Ising model on the rectangular lattice, with J₁, J₂, J₄, J₆ and h

The infinite rectangular lattice consists of the integer points (x, y), with metric R² = x² + 2y². Each site has a spin σ = ±1, and H = Σ J σᵢσⱼ − Σ h σᵢ, counting each pair once, with couplings labelled by symmetry class.

class | R² | example | pairs per site
1 | 1 | (0,0) to (1,0) | 1
2 | 2 | (0,0) to (0,1) | 1
4 | 4 | (0,0) to (2,0) | 1
6 | 8 | (0,0) to (0,2) | 1

Bound the ground-state energy per site, E₀, for (J₁, J₂, J₄, J₆, h) = (−3, 3, 3, 1, 8), (2, 1, 1, −1, 7), (4, 1, −1, 1, 10), (8, −1, 3, 1, 7), (−8, −2, 7, 3, 3), (4, −1, 1, 1, 1), (8, −6, 8, 1, 6), (−5, 2, −2, 1, 3) and (−4, −1, −2, 2, 1).

With spatial averages M = ⟨σ⟩ and C = ⟨σᵢσⱼ⟩, the energy per site is E = J₁C₁ + J₂C₂ + J₄C₄ + J₆C₆ − hM. An inequality that holds in every state of a small cluster can be averaged over all the cluster's symmetry images. That makes it a linear constraint on these moments in any configuration, periodic or not. Below, a, b, c, … are the values on a cluster's sites, in order, and brackets give the classes of their pairs. Each step adds a constraint that the last optimum violates, and minimizes E again. The steps were picked from a wider search, with the final certificate known.

For (−3, 3, 3, 1, 8), E = −8M − 3C₁ + 3C₂ + 3C₄ + C₆. Term by term, E ≥ −18 at the moments (M, C₁, C₂, C₄, C₆) = (1, 1, −1, −1, −1).
On the pair a (0,0), b (2,0) [in class 4], L₁ = ⟨(1−a)(1−b)⟩ = 1 − 2M + C₄ ≥ 0. It was −2 at the last optimum; now linear programming gives E ≥ −12 at (1, 1, −1, 1, −1).
On (0,0), (0,2) [in class 6], L₂ = ⟨(1−a)(1−b)⟩ = 1 − 2M + C₆ ≥ 0. It was −2; now E ≥ −10 at (1, 1, −1, 1, 1).
On (0,0), (0,1) [in class 2], L₃ = ⟨(1−a)(1−b)⟩ = 1 − 2M + C₂ ≥ 0. It was −2, but (0, 1, −1, −1, −1) still reaches −10.
On the straight row a (0,0), b (1,0), c (2,0) [ab, bc in class 1; ac in 4], ⟨(a−b+c)²⟩ = 3 − 4C₁ + 2C₄ ≥ 1, as the sum is odd, so L₄ = 1 − 2C₁ + C₄ ≥ 0. It was −2; now E ≥ −7 at (0, 0, −1, −1, −1).
On (0,0), (0,1), (0,2) [ab, bc in 2; ac in 6], (a+b+c)² ≥ 1 gives L₅ = 1 + 2C₂ + C₆ ≥ 0. It was −2; now E ≥ −6 at (1/3, 1/3, −1/3, −1/3, −1/3).
The certificate is E + 6 = (3/2)L₁ + (1/2)L₂ + 2L₃ + (3/2)L₄ + (1/2)L₅, in which no term is negative. From above, a search of periodic cells suggests σ = −1 only where x − 2y ≡ 0, 1 mod 6 (6-site cell). Per cell 2 of 6, 4 of 6, 4 of 6 and 4 of 6 pairs are antiparallel, which matches the optimum, so E₀ = −6.
Relative to the ordering energy (a uniformly random configuration’s energy minus this one’s), 6, the gap went 200%, 100%, 67%, 67%, 17%, 0, and dropping one constraint reopens it to 17% (L₁), 8.3% (L₂), 67% (L₃), 33% (L₄) or 17% (L₅). For general couplings the multipliers are (J₁ + 2J₄)/2 on L₁, (4J₆ + h − J₁ − 2J₂ − 2J₄)/6 on L₂, (J₂ + h − J₁ − 2J₄ − 2J₆)/3 on L₃, −J₁/2 on L₄ and (J₁ + 2J₂ + 2J₄ + 2J₆ − h)/6 on L₅. Varying J₂ alone, the proof holds for 3/2 ≤ J₂ ≤ 9/2. Below 3/2 the structure is beaten by σ = +1 everywhere, with moments (1, 1, 1, 1, 1). Above 9/2 it is beaten by σ = −1 only where x + 2y ≡ 0, 1 mod 4 (4-site cell), with moments (0, 0, −1, −1, 1).

For (2, 1, 1, −1, 7), E = −7M + 2C₁ + C₂ + C₄ − C₆. With L₁ to L₅, E ≥ −8 at (1, −1, 1, 1, 1).
On (0,0), (1,0) [in class 1], L₆ = ⟨(1−a)(1−b)⟩ = 1 − 2M + C₁ ≥ 0. It was −2; now E ≥ −5 at (0, −1, −1, −1, 1).
On the sites of L₄, (a+b+c)² ≥ 1 gives L₇ = 1 + 2C₁ + C₄ ≥ 0. It was −2; now E ≥ −14/3 at (1/3, −1/3, −1/3, −1/3, 1).
The certificate is E + 14/3 = (5/6)L₁ + L₃ + (5/3)L₆ + (1/6)L₇ + (1 − C₆). Take σ = −1 only where 2x + 3y ≡ 0, 1 mod 6 (6-site cell). Per cell 4 of 6, 4 of 6, 4 of 6 and 0 of 6 pairs are antiparallel, which matches the optimum, so E₀ = −14/3.
Relative to the ordering energy, 14/3, the gap went 71%, 7.1%, 0, and dropping one constraint reopens it to 18% (L₁), 29% (L₃), 71% (L₆) or 7.1% (L₇). As C₂ = −1/3 − (1/3)L₁ + L₃ − (2/3)L₆ + (1/3)L₇, any configuration within ε of E₀ has −1/3 − (2/5)ε ≤ C₂ ≤ −1/3 + 2ε.

For (4, 1, −1, 1, 10), E = −10M + 4C₁ + C₂ − C₄ + C₆. With L₁ to L₇, E ≥ −19/3 at (1/3, −1/3, −1/3, 1, −1/3).
The certificate is E + 19/3 = (2/3)L₂ + (1/3)L₃ + (1/3)L₅ + 4L₆ + (1 − C₄). Take σ = −1 only where 3x + 2y ≡ 0, 1 mod 6 (6-site cell). Per cell 4 of 6, 4 of 6, 0 of 6 and 4 of 6 pairs are antiparallel, which matches the optimum, so E₀ = −19/3.
Relative to the ordering energy, 19/3, dropping one constraint reopens the gap to 11% (L₂), 11% (L₃), 11% (L₅) or 105% (L₆). The simpler choice of σ = −1 only where 2x + y ≡ 0, 1 mod 4 (4-site cell) has moments (0, −1, 0, 1, −1), so the certificate's nonzero term is L₃ = 1, and it lies (1/3)·1 = 1/3 above the lower bound.

For (8, −1, 3, 1, 7), E = −7M + 8C₁ − C₂ + 3C₄ + C₆. With L₁ to L₇, E ≥ −22/3 at (1/3, −1/3, 1, −1/3, −1/3).
On the sites of L₅, (a−b+c)² ≥ 1 gives L₈ = 1 − 2C₂ + C₆ ≥ 0. It was −4/3; now E ≥ −20/3 at (1/3, −1/3, 1/3, −1/3, −1/3).
The certificate is E + 20/3 = (1/3)L₁ + (1/2)L₂ + (8/3)L₆ + (8/3)L₇ + (1/2)L₈. Take σ = −1 only where 2x − y ≡ 0, 1 mod 6 (6-site cell). Per cell 4 of 6, 2 of 6, 4 of 6 and 4 of 6 pairs are antiparallel, which matches the optimum, so E₀ = −20/3.
Relative to the ordering energy, 20/3, the gap went 10%, 0, and dropping one constraint reopens it to 5.0% (L₁), 5.0% (L₂), 80% (L₆), 80% (L₇) or 10% (L₈). For general couplings the multipliers are (4J₄ + h − 2J₁ − J₂ − 2J₆)/6 on L₁, (J₂ + 2J₆)/2 on L₂, (J₁ − J₂ − 2J₄ − 2J₆ + h)/3 on L₆, (2J₁ + J₂ + 2J₄ + 2J₆ − h)/6 on L₇ and −J₂/2 on L₈. Varying J₆ alone, the proof holds for 1/2 ≤ J₆ ≤ 2. Below 1/2 the structure is beaten by σ = −1 only where x ≡ 0 mod 3 (3-site cell), with moments (1/3, −1/3, 1, −1/3, 1). Above 2 it is beaten by σ = −1 only where 2x + y ≡ 0, 1 mod 4 (4-site cell), with moments (0, −1, 0, 1, −1).

For (−8, −2, 7, 3, 3), E = −3M − 8C₁ − 2C₂ + 7C₄ + 3C₆. With L₁ to L₈, E ≥ −10 at (0, 0, 0, −1, −1).
The certificate is E + 10 = (3/2)L₁ + 4L₄ + L₈ + (3/2)(1 + C₄) + 2(1 + C₆). Take σ = −1 only where x − y ≡ 0, 1 mod 4 (4-site cell). Per cell 2 of 4, 2 of 4, 4 of 4 and 4 of 4 pairs are antiparallel, which matches the optimum, so E₀ = −10.
Relative to the ordering energy, 10, dropping one constraint reopens the gap to 80% (L₄) or 20% (L₈). Dropping just L₁ costs nothing. As M = −(1/2)L₁ + (1/2)(1 + C₄), any configuration within ε of E₀ has −(1/3)ε ≤ M ≤ (1/3)ε.

For (4, −1, 1, 1, 1), E = −M + 4C₁ − C₂ + C₄ + C₆. With L₁ to L₈, E ≥ −4 at (0, −1, 0, 1, −1).
The certificate is E + 4 = (1/2)L₂ + L₇ + (1/2)L₈ + 2(1 + C₁). Take σ = −1 only where 2x + y ≡ 0, 1 mod 4 (4-site cell). Per cell 4 of 4, 2 of 4, 0 of 4 and 4 of 4 pairs are antiparallel, which matches the optimum, so E₀ = −4.
Relative to the ordering energy, 4, dropping one constraint reopens the gap to 50% (L₇) or 25% (L₈). Dropping just L₂ costs nothing. The simpler choice of σ = −1 only where x ≡ 0 mod 2 (2-site cell) has moments (0, −1, 1, 1, 1), so the certificate's nonzero term is L₂ = 2, and it lies (1/2)·2 = 1 above the lower bound.

For (8, −6, 8, 1, 6), E = −6M + 8C₁ − 6C₂ + 8C₄ + C₆. With L₁ to L₈, E ≥ −13 at (0, 0, 1, −1, 1).
The certificate is E + 13 = 3L₁ + 4L₇ + L₈ + 4(1 − C₂) + (1 + C₄). Take σ = −1 only where x ≡ 0, 1 mod 4 (4-site cell). Per cell 2 of 4, 0 of 4, 4 of 4 and 0 of 4 pairs are antiparallel, which matches the optimum, so E₀ = −13.
Relative to the ordering energy, 13, dropping one constraint reopens the gap to 23% (L₁), 62% (L₇) or 15% (L₈). For general couplings the multipliers are h/2 on L₁, J₁/2 on L₇, J₆ on L₈, −J₂ − 2J₆ on (1 − C₂) and (2J₄ − J₁ − h)/2 on (1 + C₄). Varying h alone, the proof holds for 0 ≤ h ≤ 8. Above 8 the structure is beaten by σ = −1 only where x ≡ 0 mod 3 (3-site cell), with moments (1/3, −1/3, 1, −1/3, 1).

For (−5, 2, −2, 1, 3), E = −3M − 5C₁ + 2C₂ − 2C₄ + C₆. With L₁ to L₈, E ≥ −9 at (1/3, 1, −1/3, 1, −1/3).
The certificate is E + 9 = (1/2)L₂ + L₃ + (1/2)L₅ + 5(1 − C₁) + 2(1 − C₄). Take σ = −1 only where y ≡ 0 mod 3 (3-site cell). Per cell 0 of 3, 2 of 3, 0 of 3 and 2 of 3 pairs are antiparallel, which matches the optimum, so E₀ = −9.
Relative to the ordering energy, 9, dropping one constraint reopens the gap to 5.6% (L₂), 22% (L₃) or 11% (L₅). The simpler choice of σ = −1 only where y ≡ 0 mod 2 (2-site cell) has moments (0, 1, −1, 1, 1), so the certificate's nonzero term is L₂ = 2, and it lies (1/2)·2 = 1 above the lower bound.

For (−4, −1, −2, 2, 1), E = −M − 4C₁ − C₂ − 2C₄ + 2C₆. With L₁ to L₈, E ≥ −8 at (0, 1, 0, 1, −1).
The certificate is E + 8 = (1/2)L₂ + (1/2)L₈ + 4(1 − C₁) + 2(1 − C₄) + (1 + C₆). Take σ = −1 only where y ≡ 0, 1 mod 4 (4-site cell). Per cell 0 of 4, 2 of 4, 0 of 4 and 4 of 4 pairs are antiparallel, which matches the optimum, so E₀ = −8.
Relative to the ordering energy, 8, dropping one constraint reopens the gap to 6.3% (L₂) or 13% (L₈). For general couplings the multipliers are h/2 on L₂, −J₂/2 on L₈, −J₁ on (1 − C₁), −J₄ on (1 − C₄) and (J₂ + 2J₆ − h)/2 on (1 + C₆). Varying J₂ alone, the proof holds for −3 ≤ J₂ ≤ 0. Below −3 the structure is beaten by σ = +1 everywhere, with moments (1, 1, 1, 1, 1).

The searches whose results were kept took 0.4 s.